Which excitation classes a density-matrix bound needs: HOO⁺, (8e, 7o)

The model geometry is Cs, with these bond lengths in Å: O1–O2 1.18; O2–H 1.03. Angle: H–O2–O1 112°. H is the Coulomb Hamiltonian of 8 electrons in the 7 natural orbitals of a ¹A′ CASSCF/cc-pVDZ solution, with 4 inner orbitals (4 a′) kept full. This finite model is defined by its integrals in double precision, and its lower bounds say nothing about the continuum.

Orbitals (Cs labels; main atomic weights):
1 (a′): mainly s; O1 2s 77%, O2 2p 14%
2 (a′): σ(O2–H); O2 2p 64%, H 1s 23%
3 (a′): σ(O1–O2); O1 2p 49%, O2 2p 46%
4 (a″): π(O1–O2); O2 2p 60%, O1 2p 39%
5 (a″): π*(O1–O2); O1 2p 60%, O2 2p 38%
6 (a′): σ*(O1–O2); O1 2p 41%, O2 2p 31%
7 (a′): σ*(O2–H); H 1s 62%, O2 2p 18%, non-valence 14%

The determinant Φ with occupations |2222000⟩ lies at −149.7472 hartree. E is H's lowest singlet eigenvalue, in millihartree (mEh) from there, and −E will be called the correlation energy. If operators are sorted by whether each index is filled or empty in Φ, which classes tighten the lower bound?

Energy bounds are rounded outwards (lower ones down, upper ones up). The gaps and percentages that follow come from the printed numbers.

⟨H⟩ is linear in the one- and two-electron density matrices (the moments), so its minimum under conditions that every state obeys is a lower bound, here certified in interval arithmetic. The minimizing moments are called the optimum. With annihilators a, occupations n = a†a and their total N, ⟨B†B⟩ ≥ 0 for any linear combination B of monomials aa (D), a†a† (Q) or a†a (G). For aaa (T1) or a†aa (T2), the three-electron terms cancel in ⟨B†B + BB†⟩ ≥ 0. The moments are spin-invariant, and obey the sum rules ⟨X(N − 8)⟩ = ⟨XS_z⟩ = 0 for X = 1 or a†a.

Full CI (260 ¹A′ functions) gives a state Ψ with the leading weights |2222000⟩ 0.919, |2220200⟩ 0.038, |2211110⟩ 0.016, |2022002⟩ 0.0072, |2202020⟩ 0.0060, |2121101⟩ 0.0026 and occupations 1.994, 1.976, 1.964, 1.898, 0.107, 0.037, 0.023. Ψ proves E ≤ −160.747 and is numerically exact, so a lower bound's gap to that is its own slack. DQG gives E ≥ −171.24 in 0.09 s, a gap of 10.493 mEh, or 6.5% of the correlation energy.

Write o for an annihilator on the filled orbitals 1, 2, 3 and 4, and v for one on the empty 5, 6 and 7. The column Φ has ⟨B†B⟩, or ⟨B†B + BB†⟩, in Φ for a monomial B on distinct spin orbitals. Moments are uncertified. Barring one class of monomials from the B of DQG gives:
class | monomials | Φ | E ≥ without it | factor on the gap
oo (D) | C(8,2) = 28 | 1 | −174.98 | ×1.36
ov (D) | 8×6 = 48 | 0 | −171.81 | ×1.05
vv (D) | C(6,2) = 15 | 0 | −174.98 | ×1.36
o†o† (Q) | C(8,2) = 28 | 0 | −184.5 | ×2.26
o†v† (Q) | 8×6 = 48 | 0 | −175.66 | ×1.42
v†v† (Q) | C(6,2) = 15 | 1 | −182.9 | ×2.11
o†o (G) | 8×8 = 64 | 0 | −214.7 | ×5.14
o†v (G) | 8×6 = 48 | 0 | −737 | ×54.9
v†o (G) | 6×8 = 48 | 1 | −728 | ×54.1
v†v (G) | 6×6 = 36 | 0 | −217.4 | ×5.40

Without oo, the optimum violates D, for example on orbitals 4 [π(O1–O2)], 5 [π*(O1–O2)] and 7 [σ*(O2–H)]. Take B₁ = a₄↓a₄↑, B₂ = a₅↓a₅↑ and B₃ = a₇↓a₇↑.
rounded mean of | Ψ | optimum
B₁†B₁ = n₄↑n₄↓ | 0.939 | 0.938
B₂†B₂ = n₅↑n₅↓ | 0.044 | 0.049
B₃†B₃ = n₇↑n₇↓ | 0.009 | 0.010
B₁†B₂ = a†₄↑a†₄↓a₅↓a₅↑ | −0.193 | −0.206
B₁†B₃ = a†₄↑a†₄↓a₇↓a₇↑ | −0.004 | −0.029
B₂†B₃ = a†₅↑a†₅↓a₇↓a₇↑ | 0.002 | −0.012
For B = B₁ + 3B₂ + 3B₃, the last column gives ⟨B†B⟩ = 0.938 + 9×0.049 + 9×0.010 − 6×0.206 − 6×0.029 − 18×0.012 = −0.157, against 0.270 in Ψ.

Without o†o†, the optimum violates Q, for example on orbitals 1 [mainly s], 4 [π(O1–O2)] and 5 [π*(O1–O2)]. Take B₁ = a†₅↑a†₅↓, B₂ = a†₄↑a†₄↓ and B₃ = a†₁↑a†₁↓.
rounded mean of | Ψ | optimum
B₁†B₁ = (1−n₅↑)(1−n₅↓) = 1 − n₅↑ − n₅↓ + n₅↑n₅↓ | 0.936 | 0.926
B₂†B₂ = (1−n₄↑)(1−n₄↓) = 1 − n₄↑ − n₄↓ + n₄↑n₄↓ | 0.041 | 0.051
B₃†B₃ = (1−n₁↑)(1−n₁↓) = 1 − n₁↑ − n₁↓ + n₁↑n₁↓ | 0.003 | 0.007
B₁†B₂ = a₅↓a₅↑a†₄↑a†₄↓ = a†₄↑a†₄↓a₅↓a₅↑ | −0.193 | −0.216
B₁†B₃ = a₅↓a₅↑a†₁↑a†₁↓ = a†₁↑a†₁↓a₅↓a₅↑ | −0.046 | −0.078
B₂†B₃ = a₄↓a₄↑a†₁↑a†₁↓ = a†₁↑a†₁↓a₄↓a₄↑ | 0.010 | −0.015
For B = B₁ + 3B₂ + 3B₃, the last column gives ⟨B†B⟩ = 0.926 + 9×0.051 + 9×0.007 − 6×0.216 − 6×0.078 − 18×0.015 = −0.586, against 0.078 in Ψ.

Without o†v, the optimum violates G, for example on orbitals 3 [σ(O1–O2)], 4 [π(O1–O2)], 5 [π*(O1–O2)] and 6 [σ*(O1–O2)]. Take B₁ = a†₅↑a₄↑, B₂ = a†₄↓a₅↓ and B₃ = a†₃↑a₆↑.
rounded mean of | Ψ | optimum
B₁†B₁ = n₄↑(1−n₅↑) = n₄↑ − n₄↑n₅↑ | 0.945 | 0.874
B₂†B₂ = (1−n₄↓)n₅↓ = n₅↓ − n₄↓n₅↓ | 0.050 | 0.118
B₃†B₃ = (1−n₃↑)n₆↑ = n₆↑ − n₃↑n₆↑ | 0.016 | 0.114
B₁†B₂ = a†₄↑a₅↑a†₄↓a₅↓ = a†₄↑a†₄↓a₅↓a₅↑ | −0.193 | −0.319
B₁†B₃ = a†₄↑a₅↑a†₃↑a₆↑ = −a†₃↑a†₄↑a₆↑a₅↑ | 0.051 | 0.311
B₂†B₃ = a†₅↓a₄↓a†₃↑a₆↑ = −a†₃↑a†₅↓a₆↑a₄↓ | −0.015 | 0.002
For B = B₁ + 2B₂ − 2B₃, the last column gives ⟨B†B⟩ = 0.874 + 4×0.118 + 4×0.114 − 4×0.319 − 4×0.311 − 8×0.002 = −0.734, against 0.353 in Ψ.

Now add one three-index class to DQG. An eigenvalue is the least value of a condition's mean square over B with coefficients of norm 1, here at the DQG optimum (– if above −10⁻⁵).
class | monomials | Φ | eigenvalue | E ≥ | gap closed
ooo (T1) | C(8,3) = 56 | 1 | – | −171.24 | 0%
oov (T1) | C(8,2)×6 = 168 | 0 | −0.0058 | −168.52 | 26%
ovv (T1) | 8×C(6,2) = 120 | 0 | −0.0050 | −170.35 | 8.5%
vvv (T1) | C(6,3) = 20 | 1 | – | −171.24 | 0%
o†oo (T2) | 8×C(8,2) = 224 | 0 | −0.00093 | −171.03 | 2.0%
o†ov (T2) | 8×8×6 = 384 | 0 | −0.0049 | −168.51 | 26%
o†vv (T2) | 8×C(6,2) = 120 | 1 | – | −171.24 | 0%
v†oo (T2) | 6×C(8,2) = 168 | 1 | – | −171.24 | 0%
v†ov (T2) | 6×8×6 = 288 | 0 | −0.0039 | −168.70 | 24%
v†vv (T2) | 6×C(6,2) = 90 | 0 | – | −171.24 | 0%

Within o†ov, the DQG optimum violates T2, for example on orbitals 2 [σ(O2–H)], 4 [π(O1–O2)], 5 [π*(O1–O2)] and 7 [σ*(O2–H)]. Take B₁ = a†₂↓a₅↓a₂↑ and B₂ = a†₄↑a₇↑a₂↑ (braces are anticommutators).
rounded mean of | Ψ | DQG
{B₁†, B₁} = n₂↑(1−n₂↓)n₅↓ + (1−n₂↑)n₂↓(1−n₅↓) = n₂↓ − n₂↑n₂↓ + n₂↑n₅↓ − n₂↓n₅↓ | 0.0026 | 0.0017
{B₂†, B₂} = n₂↑(1−n₄↑)n₇↑ + (1−n₂↑)n₄↑(1−n₇↑) | 0.0016 | 0.0012
{B₁†, B₂} = −[n₂↑ + (1−n₂↑)]a†₄↑a†₅↓a₇↑a₂↓ = −a†₄↑a†₅↓a₇↑a₂↓ | −0.0002 | −0.0023
In the last column the cross term's size exceeds the Cauchy–Schwarz limit √(0.0017×0.0012) = 0.0014. For B = B₁ + B₂, ⟨B†B + BB†⟩ = 0.0017 + 0.0012 − 2×0.0023 = −0.0017, against 0.0038 in Ψ. Alone, this 2×2 block gives E ≥ −171.21, closing 0.3% of the gap.

Two classes in the same B also bring their cross terms. The best six of the 21 pairs within T1 or T2:
pair | their separate shares | E ≥ | gap closed
o†oo with v†ov | 2.0% and 24% | −166.20 | 48%
o†ov with v†ov | 26% and 24% | −166.53 | 45%
o†ov with v†vv | 26% and 0% | −166.72 | 43%
oov with ovv | 26% and 8.5% | −167.04 | 40%
o†ov with v†oo | 26% and 0% | −167.15 | 39%
o†vv with v†ov | 0% and 24% | −167.74 | 33%

Across o†oo and v†ov, the DQG optimum violates T2, for example on orbitals 2 [σ(O2–H)], 4 [π(O1–O2)], 5 [π*(O1–O2)] and 7 [σ*(O2–H)]. Take B₁ = a†₂↓a₄↑a₂↑ and B₂ = a†₅↓a₇↑a₂↑.
rounded mean of | Ψ | DQG
{B₁†, B₁} = n₂↑(1−n₂↓)n₄↑ + (1−n₂↑)n₂↓(1−n₄↑) = n₂↓ − n₂↑n₂↓ + n₂↑n₄↑ − n₂↓n₄↑ | 0.0019 | 0.0013
{B₂†, B₂} = n₂↑(1−n₅↓)n₇↑ + (1−n₂↑)n₅↓(1−n₇↑) | 0.0010 | 0.0004
{B₁†, B₂} = [n₂↑ + (1−n₂↑)]a†₄↑a†₅↓a₇↑a₂↓ = a†₄↑a†₅↓a₇↑a₂↓ | 0.0002 | 0.0023
In the last column the cross term's size exceeds the Cauchy–Schwarz limit √(0.0013×0.0004) = 0.0007. For B = B₁ − B₂, ⟨B†B + BB†⟩ = 0.0013 + 0.0004 − 2×0.0023 = −0.0029, against 0.0025 in Ψ. Alone, this 2×2 block gives E ≥ −171.17, closing 0.7% of the gap.

Across o†ov and v†ov, the DQG optimum violates T2, for example on orbitals 2 [σ(O2–H)], 4 [π(O1–O2)] and 7 [σ*(O2–H)]. Take B₁ = a†₇↓a₇↑a₄↓ and B₂ = a†₄↑a₇↑a₂↑.
rounded mean of | Ψ | DQG
{B₁†, B₁} = n₄↓n₇↑(1−n₇↓) + (1−n₄↓)(1−n₇↑)n₇↓ = n₇↓ + n₄↓n₇↑ − n₄↓n₇↓ − n₇↑n₇↓ | 0.00233 | 0.00172
{B₂†, B₂} = n₂↑(1−n₄↑)n₇↑ + (1−n₂↑)n₄↑(1−n₇↑) | 0.00160 | 0.00121
{B₁†, B₂} = [n₇↑ + (1−n₇↑)]a†₄↑a†₄↓a₇↓a₂↑ = a†₄↑a†₄↓a₇↓a₂↑ | 0.00000 | −0.00175
In the last column the cross term's size exceeds the Cauchy–Schwarz limit √(0.00172×0.00121) = 0.00144. For B = B₁ + B₂, ⟨B†B + BB†⟩ = 0.00172 + 0.00121 − 2×0.00175 = −0.00057, against 0.00393 in Ψ. Alone, this 2×2 block gains next to nothing.

From the best pair, classes are added according to the eigenvalue that they expose at the last optimum.
added | eigenvalue | spin-adapted operators | E ≥ | gap over −E | DQG gap closed | seconds
o†oo, v†ov | −0.0062 | 196 | −166.20 | 3.4% | 48% | 0.3
o†ov | −0.0022 | 340 | −164.94 | 2.6% | 60% | 0.5
o†vv | −0.0017 | 388 | −162.631 | 1.2% | 82% | 0.7
v†vv | −0.00046 | 424 | −162.168 | 0.88% | 86% | 0.8
v†oo | −0.00043 | 490 | −161.445 | 0.43% | 93% | 1.1
ooo, oov, ovv, vvv | not calculated | 637 | −161.445 | 0.43% | 93% | 1.2

With 31% of the operators, o†oo and v†ov bring 51% of what all of T1 and T2 bring.